Choosing moments to bound the energy of cycl[3.3.3]azine in the Pariser–Parr–Pople model

The molecule is C₁₂H₉N, with the SMILES C1=CC2=CC=CC3=CC=CC(=C1)N23. Its 13 heavy atoms, numbered in that order, have one π orbital each, and the 15 bonds are 1–2–…–12, 1–12, 3–13, 7–13 and 11–13. The Hamiltonian is H = −t Σ hᵢⱼ + Σ εᵢnᵢ + U Σ nᵢ↑nᵢ↓ + Σ Vᵢⱼ(nᵢ − zᵢ)(nⱼ − zⱼ), where hᵢⱼ = Σσ (c†ᵢσ cⱼσ + h.c.) hops along a bond. Here t = 2.4 eV and U = 11.26 eV. The site energy εᵢ is −10 eV on nitrogen 13, and 0 elsewhere. The core charge zᵢ is 2 on atom 13, and 1 elsewhere. The geometry is idealized as flat, with bonds of 1.4 Å and regular rings. The last sum has each pair of atoms once. At r Å apart, Vᵢⱼ is Ohno's form U/√(1 + (Ur/14.4)²) rounded to 0.01 eV, which at the shortest distances gives 7.59 eV at 1.40 Å, 5.25 eV at 2.425 Å and 4.68 eV at 2.80 Å.

E₀ is the lowest energy of this finite lattice model with 14 π electrons. Which of 11 families of constraints raise a lower bound on it most cheaply?

Bounds are rounded outwards (lower ones down, upper ones up), and in the table of candidates, shares between 1.5% and 2% are rounded down. Unless stated otherwise, gaps and percentages come from the printed numbers.

The Hückel levels are −11.637, −4.275, −4.157 (twice), −2.400 (twice), 0, 0.780, 2.400 (twice), 4.157 (twice) and 5.132 eV, so 14 free electrons close a shell below a gap of 0.780 eV, at a total of −58.05 eV. With the interaction, the best determinant found gives E₀ ≤ −37.008 eV, and a matrix-product state of bond dimension 200 gives E₀ ≤ −38.818 eV. Their difference, 1.810 eV, serves as the correlation energy.

A ground state makes the matrix ⟨A†B⟩ positive semidefinite for A, B in any list of operators, and has ⟨A†(Σnᵢ − 14)⟩ = 0, so the least ⟨H⟩ under these conditions is a lower bound. The first list has 1, cᵢσ, nᵢ, nᵢ↑nᵢ↓, cᵢ↑cᵢ↓, the spins Sᵢ and their adjoints. Averaging over spin rotations and the six permutations of the atoms that preserve H leaves 122 unknown moments, and the bound is −49.892 eV. No state has the optimal moments found. They make atom 1 empty, single and double with probabilities p₀ = 0.000, p₁ = 0.964 and p₂ = 0.036, for which Cauchy–Schwarz limits √(⟨h₁₂⟩² + ⟨h₁,₁₂⟩²) to √(8p₁)(√p₀ + √p₂) = 0.53, yet they have √(1.329² + 1.329²) = 1.88.

At atom 3 the equations of motion are
  [c₃↑, H] = −2.4c₂↑ − 2.4c₄↑ − 2.4c₁₃↑ + 11.26n₃↓c₃↑ + φc₃↑,
  [n₃↓c₃↑, H] = 11.26n₃↓c₃↑ + φn₃↓c₃↑ − 2.4(n₃↓c₂↑ − S⁻₃c₂↓ + c†₂↓c₃↑c₃↓) − 2.4(n₃↓c₄↑ − S⁻₃c₄↓ + c†₄↓c₃↑c₃↓) − 2.4(n₃↓c₁₃↑ − S⁻₃c₁₃↓ + c†₁₃↓c₃↑c₃↓),
where φ = 7.59(n₂ − 1) + 7.59(n₄ − 1) + 7.59(n₁₃ − 2) + 5.25(n₁ − 1) + … is the potential of the other atoms.
They suggest some of these 11 candidates, each taken together with adjoints, spin-rotated images and i ↔ j:
- Hubbard operators: nᵢ↓cᵢ↑ on the 13 atoms
- spin-flip hops: c†ᵢ↑cⱼ↓ on the 15 bonds
- triplet pairs: cᵢ↑cⱼ↑ on the 15 bonds
- spin-dressed electrons: Sᶻᵢcⱼ↑ + S⁻ᵢcⱼ↓ on the 15 bonds
- charge-dressed electrons: nᵢcⱼ↑ on the 15 bonds
- pair-dressed holes: c†ⱼ↓cᵢ↑cᵢ↓ on the 15 bonds
- electron triples: cᵢ↑cᵢ↓cⱼ↑ on the 15 bonds
- distant spin dressings: Sᶻᵢcₖ↑ + S⁻ᵢcₖ↓ on the 21 pairs i, k two bonds apart
- distant charge dressings: nᵢcₖ↑ on the 21 pairs i, k two bonds apart
- two-site density matrices: ρ ⪰ 0 on the 15 bonds
- stationarity conditions: ⟨[H, A†B]⟩ = 0, true of any eigenstate, for A and B of the form cᵢ↑ or nᵢ↓cᵢ↑

Each round tries every candidate left. The table gives the share of the remaining gap that it closes, and in brackets the moments that it adds. Of those that close at least 2% and a third of the round's largest share, the best per added moment is kept. A row ends when its family is kept. We stop after six rounds. Figures for sets whose bounds aren't printed use unrounded values.

candidate | round 1 | round 2 | round 3 | round 4 | round 5 | round 6
Hubbard operators | 41% (46) | 34% (37)
spin-flip hops | 0% (76) | 5% (70) | 0% (70) | 0% (70) | 0% (70) | <0.1% (58)
triplet pairs | 0% (21) | 1% (21) | 0% (21) | 0% (21) | 0% (21) | 0% (16)
spin-dressed electrons | 0% (140) | 17% (131) | 13% (187) | 15% (301) | 21% (460)
charge-dressed electrons | 26% (140) | 13% (131) | 49% (187)
pair-dressed holes | 17% (135) | 9% (129) | 1% (185) | 14% (301) | 15% (460) | 13% (572)
electron triples | 1% (95) | 1.6% (89) | 0% (89) | 0% (79) | <0.1% (79) | 0% (79)
distant spin dressings | 0% (232) | 4% (232) | 2% (287) | 6% (468) | 5% (657) | 14% (737)
distant charge dressings | 4% (227) | 3% (227) | 22% (282) | 31% (428)
two-site density matrices | 16% (9)
stationarity conditions | 0% (53) | 0% (53) | 0% (53) | 0% (53) | 0% (53) | 0% (53)

round | added | moments | largest block | seconds for the kept set | E₀ ≥ | gap/correlation energy
1 | two-site density matrices | 131 | 16 | 0.3 | −48.075 | 511%
2 | Hubbard operators | 168 | 16 | 0.3 | −44.969 | 340%
3 | charge-dressed electrons | 355 | 32 | 1 | −41.950 | 173%
4 | distant charge dressings | 783 | 53 | 4.4 | −40.986 | 120%
5 | spin-dressed electrons | 1243 | 69 | 12 | −40.535 | 95%
6 | pair-dressed holes | 1815 | 85 | 22 | −40.315 | 83%

The charge-dressed electrons work together with the Hubbard operators: they raise the bound by 1.171 eV in round 2, but by 3.019 eV in round 3. Leaving one family out of the final set multiplies its gap by 1.00 (two-site density matrices), 1.92 (Hubbard operators), 3.0 (charge-dressed electrons), 1.59 (distant charge dressings), 1.23 (spin-dressed electrons) and 1.15 (pair-dressed holes).

Here are some uncertified moments of the optima found, beside the symmetry-averaged trial state's. Some spin correlations are left out.

moment | round 1 | round 2 | round 6 | trial state
⟨n₁⟩ | 0.962 | 0.941 | 0.982 | 0.944
⟨n₂⟩ | 1.074 | 1.094 | 1.076 | 1.117
⟨n₃⟩ | 1.115 | 1.103 | 1.089 | 1.063
⟨n₁₃⟩ | 1.325 | 1.305 | 1.329 | 1.275
⟨n₁↑n₁↓⟩ | 0.058 | 0.171 | 0.185 | 0.178
⟨n₂↑n₂↓⟩ | 0.110 | 0.238 | 0.222 | 0.261
⟨n₃↑n₃↓⟩ | 0.154 | 0.278 | 0.263 | 0.253
⟨n₁₃↑n₁₃↓⟩ | 0.331 | 0.383 | 0.407 | 0.382
⟨h₁₂⟩ | 1.321 | 1.302 | 1.257 | 1.285
⟨h₂₃⟩ | 1.107 | 1.099 | 1.075 | 1.058
⟨h₃,₁₃⟩ | 0.974 | 0.962 | 0.915 | 0.974
⟨S₁·S₂⟩ | – | – | −0.242 | −0.221
⟨S₂·S₃⟩ | – | – | −0.179 | −0.143
⟨S₃·S₁₃⟩ | – | – | −0.100 | −0.115

The mean occupations per one-electron orbital, each rounded on its own, are:

level | round 1 | round 2 | round 6 | trial state
−11.637 | 1.821 | 1.805 | 1.805 | 1.789
−4.275 | 1.978 | 1.963 | 1.930 | 1.926
−4.157 | 1.989 | 1.988 | 1.971 | 1.974
−2.400 | 1.979 | 1.978 | 1.949 | 1.941
0.000 | 2.000 | 1.808 | 1.591 | 1.853
0.780 | 0.175 | 0.299 | 0.448 | 0.271
2.400 | 0.022 | 0.063 | 0.132 | 0.101
4.157 | 0.011 | 0.017 | 0.038 | 0.043
5.132 | 0.026 | 0.035 | 0.047 | 0.044

With the multipliers checked in interval arithmetic, the families kept give −40.315 ≤ E₀ ≤ −38.818 eV.